Raising a lower bound one Pauli string at a time: one C–S π bond and two lone pairs of thioformaldehyde with the three bonds at C each 8° out of plane

Thioformaldehyde (CH₂S, SMILES C=S), with the three bonds at C each 8° out of plane. Its heavy atoms lie in the xy plane. Bond lengths in Å: C–S 1.61. We keep 6 electrons in 4 atom-centred combinations of RHF/6-31G* orbitals, and freeze the other 18. They are 1 = s(S), 2 = p(C), 3 = p(S), 4 = pz(S).

With 3 up and 3 down electrons there are 16 determinants, which fit in 4 qubits. Qubits 1 and 2 say which orbital has no up electron, as 00, 10, 01 or 11 for orbitals 1 to 4, and qubits 3 and 4 say which has no down electron. In Pauli strings, with rounded coefficients in millihartree and without its constant or any very small terms, H is defined as the average of this sum and its image under the exchange of qubits 1 ↔ 3 and 2 ↔ 4:
7 X1 + 310 Z1 − 10 X2 + 89 Z2 − 120 X1X2 + 7 X1Z2 − 120 Y1Y2 − 10 Z1X2 + 335 Z1Z2 + 7 X1X3 + 48 Z1Z3 + 4 X1X4 − 50 Z1Z4 + 22 X2X4 + 2 X2Z4 + 29 Z2Z4 − 12 X1Z2X3 + 5 Z1X2X3 + 71 Z1Z2Z3 + 5 X1X2Z4 + 5 X1Z2X4 + 5 Y1Y2Z4 + 44 Z1X2X4 + 2 Z1X2Z4 + 2 Z1Z2X4 − 50 Z1Z2Z4 + 24 X1X2X3X4 − 42 Y1Y2X3X4 + 7 X1Z2X3Z4 + 4 X1Z2Z3X4 + 24 Y1Y2Y3Y4 + 22 Z1X2Z3X4 + 2 Z1X2Z3Z4 + 50 Z1Z2Z3Z4

E₀ is the lowest eigenvalue of this H. Its energy is linear in the moments, the expectation values of Pauli strings. As H is real, we can take the state to be real, so that strings with an odd number of Y's have moment zero. We also average the state over the exchange, so that a string and its image have the same moment. Minimizing ⟨H⟩ over all values of the moments that meet a chosen set of necessary conditions is a semidefinite program, and gives a lower bound (the moment or sum-of-squares hierarchy, or bootstrap).

The conditions that we impose are:
- Box bounds: every moment is within ±1.
- The square O†O has ⟨O†O⟩ ≥ 0 for every real combination O of the operators in a chosen basis, so that their moment matrix ⟨A†B⟩ is positive semidefinite. The basis can hold 1 and any string, times i if it has an odd number of Y's. Products follow from X² = Y² = Z² = 1, XY = iZ, YZ = iX and ZX = iY. A moment enters the program when it first appears in H or in a condition, so a larger basis can bring new unknowns. So we test a candidate on the known part of its matrix, leaving out the operators whose products with it are new moments.

This H is small enough to diagonalize, so we do that first. To make a trial state, we take the main kets of the exact lowest state, and optimize and round their amplitudes. This trial state, which we don't normalize, gives an upper bound. Its kets give the qubits in order, with Z = 1 on 0 and Z = −1 on 1.
ψ = 20|0110⟩ + 20|1001⟩ + 15|1010⟩ + 10|0101⟩ − |0000⟩
Its energy is U ≈ −556.446. By the gap we mean U minus the lower bound, and by a gain or loss a rise or fall of the lower bound. We also use E₀ to judge our progress and decide when to stop.

We start with these operators in the basis:
Basis: 1, X1, iY1, Z1, X2, iY2, Z2, X3, iY3, Z3, X4, iY4, Z4
The bound is then −1141.

At each step we look for single operators or small groups that would rule out the current minimizer, and shortlist them, mainly by cheap estimates that use ψ. We try each candidate by solving again, and keep the one that raises the bound most per operator. Those that we show or work through are picked afterwards: the winner, and a sample that favours large gains and violations. Choices are made before rounding, and ties or very near ties are broken arbitrarily. Gains, losses and computed bounds follow from the rounded gaps, so a very small gain or loss shows as zero. Moments, matrix entries, weights and other diagnostics are each rounded from unrounded values, so they can disagree in the last digits, or show as zero when small. Numbers are computed in floating point unless they are called proved. Proved bounds are rounded outwards, and the windows between them come from the printed numbers. By the minimizer we mean the optimal moments, taken near their analytic centre if they aren't unique.

In tables, O combines the new operators, and perhaps some already in the basis, so that its square has a negative average at the minimizer.

Steps 1 to 7, showing only what we keep:
step | gap | add | O | ⟨O†O⟩ | in ψ | gain
1 | 585 | Z1Z2Z3 | Z3 + Z4 + Z1Z2Z3 | −2.9 | 1.0 | 183
2 | 402 | Z1X4 | Z2 + Z1X4 + Z1Z2Z3 | −2.8 | 2.2 | 106
3 | 295.8 | iX1X2X3Y4 | Z3 + Z4 + iX1X2X3Y4 | −2.8 | 1.0 | 81.0
4 | 214.8 | Z1Z2 | Z4 − 0.8 Z1Z2 − 0.8 Z1Z2Z3 | −1.2 | 0.72 | 73.7
5 | 141.1 | iY3X4 | Z2 + iY3X4 + 0.8 Z4 − 0.7 Z3 | −0.78 | 0.32 | 36.3
6 | 104.8 | Z1X2X4 | Z3 + 0.8 Z1X2X4 + 0.5 Z1 − 0.5 iY3X4 | −1.1 | 0.79 | 36.6
7 | 68.2 | X1Z2X3X4 | X1Z2X3X4 + 0.9 X3 − 0.9 X4 | −2.3 | 1.2 | 23.3

The dual solution is a certificate: it writes ⟨H⟩ as the bound plus nonnegative terms, such as weighted squares. A term's slack is its value in ψ, so the slacks add up to the gap and show where the bound, or ψ, falls short. In a tight certificate, an operator's square can therefore have a large weight only if the operator nearly annihilates ψ. A certificate's split into squares isn't unique, so squares that we quote in different places can come from different splits. If a square averages to −v at the minimizer, forcing it up to zero should raise the bound by about kv²/2, where k is its stiffness. A new operator often gains more than that, since it allows other squares too. One extra solve gives the stiffness of every square: 1/k = gᵀ(∇²Φ)⁻¹g, where g is the gradient of that average with respect to the independent moments, and Φ = −μ Σ log det is the interior-point solver's barrier, summed over the blocks and scalar inequalities, at the central path's point with μ = gap/200.

Step 8. The gap is 44.9. We try 52 candidates, and show 9.
(a) The minimizer has ⟨Y1Y2Z4⟩ = −1 (0.18 in ψ; coefficient 5 in ⟨H⟩, counting every term with this moment), ⟨X1X2⟩ = 0.82, ⟨Z1Z2⟩ = −0.84 and ⟨X1X2Z4⟩ = −0.01. For O = Z1Z2 − X1X2Z4 + 0.6 iX1X2X3Y4 + 0.6,
⟨O†O⟩ = 2.72 + 2⟨Y1Y2Z4⟩ + 1.2⟨Z1Z2⟩ − 1.2⟨X1X2⟩ − 1.2⟨X1X2Z4⟩ = 2.72 − 2.00 − 1.01 − 0.98 + 0.01 = −1.26, against 0.60 in ψ.
Adding X1X2Z4 would bring in the new moments ⟨X1Y2Y4⟩, ⟨X1Z2Z4⟩ and ⟨Y1Y2Z3Z4⟩, and give the enlarged matrix the lowest eigenvalue −0.71, whose eigenvector's square has stiffness 82, which suggests a gain of 21. It gains 12.2.
(b) The minimizer has ⟨Z1X2X3⟩ = −1 (−0.04 in ψ; coefficient 5 in ⟨H⟩) and ⟨X1Z2X3Z4⟩ = −0.65 (−0.03 in ψ; coefficient 7 in ⟨H⟩). For O = Y1Y2X4 − 0.9 iY4 + 0.9 X1Z2X3X4,
⟨O†O⟩ = 2.62 + 1.8⟨Y1Y2Z4⟩ + 1.8⟨Z1X2X3⟩ + 1.62⟨X1Z2X3Z4⟩ = 2.62 − 1.80 − 1.80 − 1.05 = −2.03, against 2.8 in ψ.
Adding Y1Y2X4 would bring in the new moments ⟨Y1Y2X4⟩, ⟨X1Z2Z3Z4⟩ and ⟨Y1Y2Z3X4⟩, and give eigenvalue −1.2 and stiffness 100, so we expect 72, except that a gain can't exceed the gap. It gains 12.2.
Gains from other candidates: X1X4 → 7.1; Z1X2X3 → 10.2; Y1Y2Z4 → 10.6; X1Z3X4 → 10.8; X1Z3Z4 → 11.7; Z2X3Z4 → 8.2; Y1Y2X3Z4 → 4.5.
We keep X1X2Z4. To see why X1X2Z4 and Z4 go together, note that X1X2Z4|1010⟩ = Z4|0110⟩. These kets have amplitudes 15 and 20 in ψ, so they cancel in X1X2Z4 − 0.75 Z4. Its square averages to 0.23 in ψ, against 1.0 for X1X2Z4 alone. The new certificate has X1X2Z4 in the square of Z4 − 0.69 X1X2Z4 + 0.36 Z2 + 0.29 iX1X2X3Y4 + …, with weight 35, and its cross terms with X1X2Z4 supply −62 of the coefficient −120 of ⟨X1X2⟩ in ⟨H⟩.

Step 9. The gap is 32.7. We try 50 candidates, and show 10.
(a) The minimizer has ⟨Y1Y2Y3Y4⟩ = 0.25 (0.98 in ψ; coefficient 24 in ⟨H⟩), ⟨Z1Z2⟩ = −0.81 and ⟨Y1Y2X3X4⟩ = 0.66. For O = Z3 + Z1Z2Z3 + iX1X2X3Y4 − iY1Y2X3Y4,
⟨O†O⟩ = 4 + 4⟨Z1Z2⟩ − 4⟨Y1Y2X3X4⟩ + 4⟨Y1Y2Y3Y4⟩ = 4.00 − 3.24 − 2.64 + 1.00 = −0.88, against 0.007 in ψ.
Adding iY1Y2X3Y4 would bring in 4 new moments, and give eigenvalue −0.51 and stiffness 120, so we expect 16. It gains 12.8.
(b) The minimizer has ⟨Z1X2X3⟩ = −1 (−0.04 in ψ; coefficient 5 in ⟨H⟩), ⟨X1Z2X3⟩ = 0.49 (−0.03 in ψ; coefficient −12 in ⟨H⟩) and ⟨Y1Y2⟩ = 0.79. For O = iY3X4 − 0.9 X1X3 + 0.8 Z4,
⟨O†O⟩ = 2.45 + 1.8⟨Z1X2X3⟩ − 1.6⟨Y1Y2⟩ − 1.44⟨X1Z2X3⟩ = 2.45 − 1.80 − 1.26 − 0.71 = −1.32, against 1.0 in ψ.
Adding X1X3 would bring in the new moment ⟨Y1Z2Y3⟩, and give eigenvalue −0.90 and stiffness 31, so we expect 13. It gains 9.9.
Gains from other candidates: X1Z3, iY3Z4 and iX1X3Y4 → 15.3; X2X3 → 12.7; Z1Z2X3 → 8.4; Y1Y2X4 → 8.2; X1Z3X4 → 9.7; X2X3X4 → 8.4; X1Z2Z3X4 → 9.8; iZ1X2X3Y4 → 7.4.
We keep iY1Y2X3Y4. Note that iY1Y2X3Y4|1001⟩ = Z4|0110⟩. These kets have amplitudes 20 and 20 in ψ, so they cancel in iY1Y2X3Y4 − Z4. Its square averages to 0.046 in ψ, against 1.0 for iY1Y2X3Y4 alone. The new certificate has iY1Y2X3Y4 in the square of Z4 + 0.52 iX1X2X3Y4 + 0.51 iY3X4 − 0.42 iY1Y2X3Y4 + 0.27 Z3 + …, with weight 49, and its cross terms with iY1Y2X3Y4 supply 11 of the coefficient 24 of ⟨Y1Y2Y3Y4⟩ in ⟨H⟩.

Step 10. The gap is 19.85. We try 51 candidates, and show 13.
(a) The minimizer has ⟨Z1X2X3⟩ = −1 (−0.04 in ψ; coefficient 5 in ⟨H⟩), ⟨X1Z2X4⟩ = 0.14 and ⟨Y1Y2X3X4⟩ = 0.93. For O = Z4 + 0.8 Z1X2X3Z4 − 0.7 iY1Y2X3Y4,
⟨O†O⟩ = 2.13 + 1.6⟨Z1X2X3⟩ − 1.4⟨Y1Y2X3X4⟩ − 1.12⟨X1Z2X4⟩ = 2.13 − 1.60 − 1.30 − 0.16 = −0.93, against 0.75 in ψ.
Adding Z1X2X3Z4 would bring in the new moments ⟨Y1Z2Y4⟩ and ⟨X1Z2Z3Z4⟩, and give eigenvalue −0.58 and stiffness 220, so we expect 37, except that a gain can't exceed the gap. It gains 5.62.
(b) The minimizer has ⟨Z1Z2⟩ = −0.98. For O = Z1 + 0.7 Z2 + 0.7 X2X3,
⟨O†O⟩ = 1.98 + 1.4⟨Z1Z2⟩ + 1.4⟨Z1X2X3⟩ = 1.98 − 1.37 − 1.40 = −0.79, against 0.53 in ψ.
Adding X2X3 would bring in the new moments ⟨Z1Y2Y3⟩ and ⟨Y1Z2Y4⟩, and give eigenvalue −0.56 and stiffness 270, so we expect 42, except that a gain can't exceed the gap. It gains 11.13.
Gains from other candidates: X1X3 → 10.83; Z1X3 → 6.15; X1X4 and iX2Y3Z4 → 8.98; Y1Y4 → 4.25; X1X2X3 → 10.15; Z1Z2X3 → 9.79; Y1Y2Z4 → 0.43; X1Z3X4 → 9.81; X1Z3Z4 → 9.75; X2X3X4 → 9.74; Z1X2Z3X4 → 5.38.
We keep X2X3.

Step 11. The gap is 8.72. We try 50 candidates, and show 7.
(a) The minimizer has ⟨X1X3⟩ = −0.44 (−0.03 in ψ; coefficient 7 in ⟨H⟩), ⟨X1Z2Z3X4⟩ = −0.33 (−0.04 in ψ; coefficient 4 in ⟨H⟩), ⟨X1X2⟩ = 0.840, ⟨X1X4⟩ = −0.15 and ⟨Z1Z4⟩ = 0.445. For O = X3 − X4 + 0.6 Z2Z3X4 + 0.5 X1,
⟨O†O⟩ = 2.61 − 2⟨X1X2⟩ + ⟨X1X3⟩ − 1.2⟨Z1Z4⟩ − ⟨X1X4⟩ + 0.6⟨X1Z2Z3X4⟩ = 2.610 − 1.680 − 0.440 − 0.534 + 0.150 − 0.198 = −0.092, against 0.31 in ψ.
Adding Z2Z3X4 would bring in the new moment ⟨Y1X2Y3Z4⟩, and give eigenvalue −0.16 and stiffness 130, so we expect 1.7. It gains 2.84.
(b) The minimizer has ⟨Z1Z2⟩ = −0.98. For O = X1 + 0.9 X1Z3Z4 + 0.4 X3,
⟨O†O⟩ = 1.97 + 1.8⟨Z1Z2⟩ + 0.8⟨X1X3⟩ = 1.970 − 1.764 − 0.352 = −0.146, against 0.15 in ψ.
Adding X1Z3Z4 would bring in the new moments ⟨X1Z2Z3Z4⟩ and ⟨Y1X2Z3Y4⟩, and give eigenvalue −0.13 and stiffness 170, so we expect 1.4. It gains 1.06.
Gains from other candidates: iY1X3 → 2.10; X1Z2X3 → 2.23; Z2X3Z4 → 2.56; iX1Z2X3Y4 → 1.69; Z1Y2Y3Z4 → 0.56.
We keep Z2Z3X4.

Step 12. The gap is 5.88. We try 50 candidates, and show 8.
The off-diagonal moments that lower the minimizer's energy most, relative to ψ, are ⟨Z1X2X4⟩ = −0.07 (−0.02 in ψ; coefficient 44 in ⟨H⟩), ⟨Z1X2Z3X4⟩ = −0.09 (−0.02 in ψ; coefficient 22 in ⟨H⟩), ⟨Y1Y2Y3Y4⟩ = 0.92 (0.98 in ψ; coefficient 24 in ⟨H⟩) and ⟨X1X3⟩ = −0.21 (−0.03 in ψ; coefficient 7 in ⟨H⟩).
add | lowest eigenvector of the enlarged matrix | eigenvalue −v | eigenvector's square in ψ | k | kv²/2 | gain
iY1Z2 | 0.6 iY1Z2 − 0.4 X1 − 0.4 X1Z2X3X4 − 0.3 X3 + … | −0.11 | 0.021 | 120 | 0.73 | 0.88
Z2Z4 | 0.5 Z4 + 0.4 iY3X4 + 0.4 Z1Z2Z3 − 0.3 Z2Z4 + … | −0.060 | 0.026 | 500 | 0.90 | 2.11
X1Z2X3 | 0.5 X1Z2X3 − 0.4 Z1X2X4 + 0.4 Z2 − 0.3 Z1Z2Z3 + … | −0.18 | 0.009 | 38 | 0.62 | 1.06
Z1X2Z3 | 0.4 X2 + 0.4 iY4 − 0.4 X1 + 0.3 Z1X2Z3 + … | −0.090 | 0.020 | 600 | 2.4 | 1.98
iY1Z2X4 | 0.5 X2X3 − 0.5 iY1Z2X4 − 0.4 Z1 − 0.4 Z2 + … | −0.14 | 0.016 | 66 | 0.65 | 0.72
iX1Z3Y4 | 0.5 iX1Z3Y4 − 0.5 X2X3 − 0.4 Z4 + 0.4 Z1Z2Z3 + … | −0.24 | 0.006 | 21 | 0.60 | 1.36
Z1X2Z3X4 | 0.5 iY3X4 − 0.4 Z3 − 0.2 Z1X2Z3X4 − 0.4 + … | −0.052 | 0.078 | 530 | 0.72 | 1.83
Z1Y2Y3X4 | 0.6 iY1 + 0.4 X4 − 0.4 X3 + 0.3 Z1Y2Y3X4 + … | −0.063 | 0.029 | 330 | 0.65 | 0.60
We keep Z2Z4.

Step 13. The gap is 3.77. We try 50 candidates, and show 10.
Off the diagonal, the energy is lowered most by ⟨Z1X2X4⟩ = −0.07 (−0.02 in ψ; coefficient 44 in ⟨H⟩), ⟨Z1X2Z3X4⟩ = −0.11 (−0.02 in ψ; coefficient 22 in ⟨H⟩), ⟨X1Z2X3Z4⟩ = −0.16 (−0.03 in ψ; coefficient 7 in ⟨H⟩) and ⟨X1X2X3X4⟩ = 0.94 (0.98 in ψ; coefficient 24 in ⟨H⟩).
add | eigenvector | −v | in ψ | k | kv²/2 | gain
iY1X3 | 0.5 Z1X2X4 − 0.5 iY1X3 − 0.4 iY1Y2X3Y4 + 0.4 X1X2Z4 + … | −0.10 | 0.005 | 25 | 0.13 | 0.39
X1Z4 | 0.6 iY1 + 0.4 iY4 − 0.3 iY2 + 0.3 X1Z4 + … | −0.043 | 0.0062 | 360 | 0.33 | 0.61
iZ1X2Y3, Z1X2X3Z4 | 0.5 Z1X2X3Z4 − 0.5 iZ1X2Y3 + 0.3 Z3 − 0.3 iY3X4 + … | −0.18 | 0.004 | 45 | 0.73 | 1.09
Z1X2Z3 | 0.5 iY4 + 0.4 X2 − 0.4 X1 + 0.3 Z1X2Z3 + … | −0.061 | 0.011 | 700 | 1.3 | 1.52
X1X3X4 | 0.5 X1X3X4 + 0.4 iY3 − 0.4 iY4 − 0.3 X2 + … | −0.080 | 0.011 | 84 | 0.27 | 0.32
iX1Z3Y4 | 0.5 iX1Z3Y4 − 0.5 X2X3 − 0.4 Z4 + 0.4 Z1Z2Z3 + … | −0.17 | 0.010 | 29 | 0.42 | 1.21
X2Z3X4 | 0.4 Z2 + 0.4 Z1Z2 + 0.2 X2Z3X4 + 0.4 + … | −0.020 | 0.018 | 3100 | 0.62 | 1.65
Z1X2Z3X4 | 0.5 iY3X4 − 0.5 Z3 − 0.2 Z1X2Z3X4 − 0.4 + … | −0.036 | 0.046 | 870 | 0.56 | 1.75
Z1Y2Y3Z4 | 0.5 Z1Y2Y3Z4 + 0.5 X2X3 − 0.4 Z1Z2Z3 + 0.4 iY1Y2X3Y4 + … | −0.18 | 0.009 | 15 | 0.24 | 0.29
iZ1Y2Z3X4 | 0.5 Z1Z2 + 0.4 Z1 + 0.2 iZ1Y2Z3X4 + 0.4 + … | −0.019 | 0.023 | 3800 | 0.69 | 1.82
We keep iZ1Y2Z3X4.

Step 14. The gap is 1.952. We try 51 candidates, and show 12.
The minimizer has ⟨Z1Y2Y3⟩ = −0.09 (0.04 in ψ; coefficient 0 in ⟨H⟩), ⟨Z1Z2⟩ = −0.987 and ⟨X1Z2X4⟩ = −0.04. For O = Z3 + Z4 + X2X3 − iZ1Y2X3,
⟨O†O⟩ = 4 + 4⟨Z1Z2⟩ + 2⟨Z1Y2Y3⟩ + 2⟨X1Z2X4⟩ = 4.00 − 3.95 − 0.18 − 0.08 = −0.21, against 0.007 in ψ.
Adding iZ1Y2X3 would give eigenvalue −0.10 and stiffness 97, so we expect 0.49. It gains 0.875.
Gains from other candidates: Z1X2 → 0.676; X1Z4 → 0.305; Y1Y4 and iY1Z3X4 → 0.618; iZ2Y3 → 0.435; iZ3Y4 → 0.723; Z1Y2Y3 → 0.304; X1Z2Z4 → 0.527; X1X3Z4 → 0.796; iX1Z3Y4 → 0.743; Y1Z2Z3Y4 → 0.503; Z1Y2Y3Z4 → 0.319.
We keep iZ1Y2X3. Note that iZ1Y2X3|0110⟩ = X2X3|0110⟩. So this ket of ψ is annihilated by iZ1Y2X3 − X2X3. Its square averages to 0.004 in ψ, against 1.0 for iZ1Y2X3 alone. The new certificate has iZ1Y2X3 in the square of Z1 + 0.83 iZ1Y2X3 + 0.82 Z2 − 0.76 X2X3 + …, with weight 18.

Step 15. The gap is 1.077. We try 50 candidates, and show 11.
Terms with most slack, taking at most one from each block: the square of Z1Z2 + 0.88 Z1 + 0.82 Z2 + 0.97 + … with weight 40 has 0.39.
The minimizer has ⟨X1X2Z3⟩ = −0.153 (−0.178 in ψ; coefficient 0 in ⟨H⟩), ⟨X1X2Z4⟩ = 0.192 (0.178 in ψ; coefficient 5 in ⟨H⟩) and ⟨Z1Z2⟩ = −0.989. For O = X2X3 + iY2X4 − iZ1Y2X3 − Z1X2X4,
⟨O†O⟩ = 4 − 4⟨X1X2Z4⟩ + 4⟨Z1Z2⟩ − 4⟨X1X2Z3⟩ = 4.000 − 0.768 − 3.956 + 0.612 = −0.112, against 0.007 in ψ.
Adding iY2X4 would bring in the new moment ⟨Y1Y2X4⟩, and give eigenvalue −0.10 and stiffness 140, so we expect 0.70. It gains 0.602.
Gains from other candidates: Z1X2 → 0.172; X1Z3 → 0.247; iY1X4 → 0.506; X1Z2X3 → 0.592; iX1Y3X4 → 0.319; X1Z3X4 → 0.505; Y1Z3Y4 → 0.565; Y2Y3Z4 → 0.521; Y2Z3Y4 → 0.288; Z1Z2Z3X4 → 0.212.
We keep iY2X4. Note that iY2X4|0110⟩ = Z1X2X4|0110⟩. So this ket of ψ is annihilated by iY2X4 − Z1X2X4. Its square averages to 0.004 in ψ, against 1.0 for iY2X4 alone. The new certificate has iY2X4 in the square of Z3 + 0.95 Z1Z2 + 0.57 Z1X2X4 − 0.46 iY2X4 + 1.06 + …, with weight 11.

Step 16. The gap is 0.475. We try 50 candidates, and show 7.
Terms with most slack: the square of Z1Z2 + 0.98 Z2 + 0.78 Z1 + 0.93 + … with weight 31 has 0.25.
add | eigenvector | −v | in ψ | k | kv²/2 | gain
X1X2 | 0.5 X1X2 + 0.5 X2X3 − 0.5 iZ1Y2X3 + 0.3 Z1Z2 + … | −0.023 | 0.0012 | 360 | 0.10 | 0.165
Y1Y2 | 0.5 Y1Y2 − 0.5 iZ1Y2X3 + 0.4 X2X3 − 0.4 + … | −0.024 | 0.0011 | 350 | 0.10 | 0.147
iX1Y3 | 0.6 Z3 + 0.5 iX1Y3 − 0.5 iZ1Y2Z3X4 + 0.3 Z4 + … | −0.050 | 0.0025 | 67 | 0.084 | 0.138
iY1X4 | 0.5 iY1X4 + 0.4 Z4 − 0.4 iY2X4 − 0.3 X1X2Z4 + … | −0.0093 | 0.00073 | 390 | 0.017 | 0.037
Z1Y2Y4 | 0.5 Z1Y2Y4 + 0.5 iY1Y2X3Y4 + 0.5 iZ1Y2Z3X4 − 0.3 Z4 + … | −0.054 | 0.0018 | 68 | 0.10 | 0.122
X2Z3X4 | 0.6 Z4 + 0.5 X2Z3X4 − 0.5 iZ1Y2Z3X4 + 0.2 iY3X4 + … | −0.026 | 0.0019 | 150 | 0.051 | 0.077
X1Z2Z3X4 | 0.5 Z1Z2 + 0.4 Z1 + 0.04 X1Z2Z3X4 + 0.5 + … | −0.0013 | 0.00034 | 75000 | 0.063 | 0.136
We keep X1X2. Note that X1X2|1010⟩ = −Z1Z2|0110⟩. These kets have amplitudes 15 and 20 in ψ, so they cancel in X1X2 + 0.75 Z1Z2. Its square averages to 0.23 in ψ, against 1.0 for X1X2 alone. The new certificate has X1X2 in the square of Z2 + 0.95 Z1 + 0.9 Z1Z2 + 0.47 X1X2 + …, with weight 56, and its cross terms with X1X2 supply −47 of the coefficient −120 of ⟨Y1Y2⟩ in ⟨H⟩.

Step 17. The gap is 0.310. We try 50 candidates, and show 9.
Terms with most slack: the square of Z2 + 0.98 Z1Z2 + 0.85 Z1 + 0.68 Z3 + … with weight 46 has 0.22.
add | eigenvector | −v | in ψ | k | kv²/2 | gain
Y2Y3 | 0.3 Z3 + 0.3 Z2 − 0.05 Y2Y3 + 0.5 + … | −0.0018 | 0.00015 | 35000 | 0.057 | 0.141
Y1Z2Y3 | 0.5 Z4 − 0.5 Y1Z2Y3 − 0.5 iZ1Y2Z3X4 − 0.4 iX1X2X3Y4 + … | −0.021 | 0.0014 | 66 | 0.015 | 0.027
Z1Y2Y3 | 0.5 Z4 − 0.5 iZ1Y2Z3X4 − 0.5 Z1Y2Y3 − 0.3 X1X2Z4 + … | −0.026 | 0.0006 | 97 | 0.033 | 0.083
iX1Y2Z4 | 0.5 iX1Y2Z4 − 0.4 Z2Z4 − 0.4 iY2X4 + 0.4 Z1X2X4 + … | −0.0040 | 0.00024 | 3800 | 0.030 | 0.111
iY2Z3X4 | 0.4 Z1Z2Z3 + 0.3 Z3 + 0.05 iY2Z3X4 + 0.6 + … | −0.0016 | 0.00014 | 63000 | 0.081 | 0.152
iY1Z2Z3X4 | 0.5 Z4 − 0.5 X1X2Z4 − 0.5 iZ1Y2Z3X4 + 0.4 iY1Z2Z3X4 + … | −0.029 | 0.0042 | 110 | 0.046 | 0.082
Z1X2Z3X4 | 0.4 Z2 + 0.4 Z3 + 0.05 Z1X2Z3X4 + 0.5 + … | −0.0017 | 0.00017 | 56000 | 0.081 | 0.167
iZ1Y2X3Z4 | 0.5 iZ1Y2Z3X4 − 0.5 iZ1Y2X3Z4 − 0.4 Z4 + 0.4 X1X2Z4 + … | −0.023 | 0.0006 | 250 | 0.066 | 0.088
Z1Y2Z3Y4 | 0.5 X1X2 − 0.3 Z3 − 0.2 Z1Y2Z3Y4 − 0.6 + … | −0.0087 | 0.0033 | 1500 | 0.057 | 0.171
We keep Z1Y2Z3Y4.

With 17 operators added, the bound is −556.585 and the gap is 0.139. We stop here, because little is left to gain in this way.

Putting every allowed operator into the basis would leave a gap of 0.088.

To see which of the first 16 choices still matter, we take each out of the final basis in turn:
operators | gain when added | loss if removed now
Z1Z2Z3 | 183 | 100.0
Z1X4 | 106 | 0.017
iX1X2X3Y4 | 81.0 | 14.18
Z1Z2 | 73.7 | 45.3
iY3X4 | 36.3 | 3.85
Z1X2X4 | 36.6 | 0.312
X1Z2X3X4 | 23.3 | 0.032
X1X2Z4 | 12.2 | 9.02
iY1Y2X3Y4 | 12.8 | 3.88
X2X3 | 11.13 | 1.147
Z2Z3X4 | 2.84 | 0.028
Z2Z4 | 2.11 | 2.682
iZ1Y2Z3X4 | 1.82 | 0.622
iZ1Y2X3 | 0.875 | 0.647
iY2X4 | 0.602 | 0.389
X1X2 | 0.165 | 0.237

A cheaper search takes the candidate with the highest score per operator at each step, without trying the others. Let −v be the lowest eigenvalue that the candidate's block would have at the minimizer, and s the average in ψ of that eigenvector's square. From the same start, each score picks up to 13 operators, and stops sooner if it finds no candidate that fits. These are its picks, and the gap after each:
By the violation v: Z1X2Z3Z4 → 511; X1Z2X3X4 → 444; Z1X2 → 188.6; Z1Z2Z3Z4 → 136.0; Z1X4 → 70.1; X1Z2Z4 → 53.9; Z1X3 → 42.7; Z1X2X3X4 → 40.1; Z1X2Z4 → 19.99; X3Z4 → 16.37; X1Z2Z3Z4 → 12.38; iY1Z3Z4 → 7.04; iY1Z2Z4 → 4.03.
By the relative violation v/(v + s): X1Z2 → 555; X3Z4 → 548; Y1Y2X4 → 481; Z2Y3Y4 → 446; Z1Y3Y4 → 444; Z1X2 → 430; iY1X2 → 350; Y1Y2X3X4 → 341; Z2Z3Z4 → 209.7; Z3Z4 → 92.9; Z1Z3Z4 → 83.3; iY1X2Z3Z4 → 39.7; Z1Z2X3X4 → 37.6.
By their product v²/(v + s): X2Z4 → 523; X1X2X3 → 469; Z1Z2X4 → 362; iX1X2Y3Z4 → 316; iZ1Z2Z3Y4 → 222.4; iY1Z4 → 191.6; Z1Z2X3 → 108.6; iY2Z3 → 77.4; iY1Z3 → 60.4; iY1Z3Z4 → 15.83; X1Z3 → 6.47; X1Z3Z4 → 2.564; Z2X3Z4 → 0.118.
The search above left 1.952 after 13 operators.

The sum-of-squares certificate for the conditions that we chose, rounded to rational numbers and verified in exact arithmetic, proves E₀ ≥ −556.586. These are some of its main squares:
weight | operator | slack
81 | Z4 + 0.43 iY3X4 − 0.42 X1X2Z4 + 0.31 Z1Z2Z3 + … | 0.032
69 | Z1Z2 + 0.84 Z1 + 0.8 Z2 + 0.66 + … | 0.078
35 | Z3 − 0.61 Z2 + 0.45 Z1Z2Z3 − 0.4 iY3X4 + … | 0.011
11 | X1X2 − 0.74 Z1 − 0.64 Z1X2X4 − 1.09 + … | 0.009
7.7 | Z1Z2Z3 + 0.69 iY3X4 − 0.62 X2X3 + 0.61 iZ1Y2X3 + … | 0.005
3.4 | X4 − 0.99 X3 + 0.62 iY3 − 0.49 iY2 + … | 0.003

With the trial state, we have proved −556.586 ≤ E₀ ≤ −556.445, a window of 0.141. Our earlier diagonalization gave E₀ ≈ −556.533, so the lower bound is off by 0.053 and the upper by 0.088.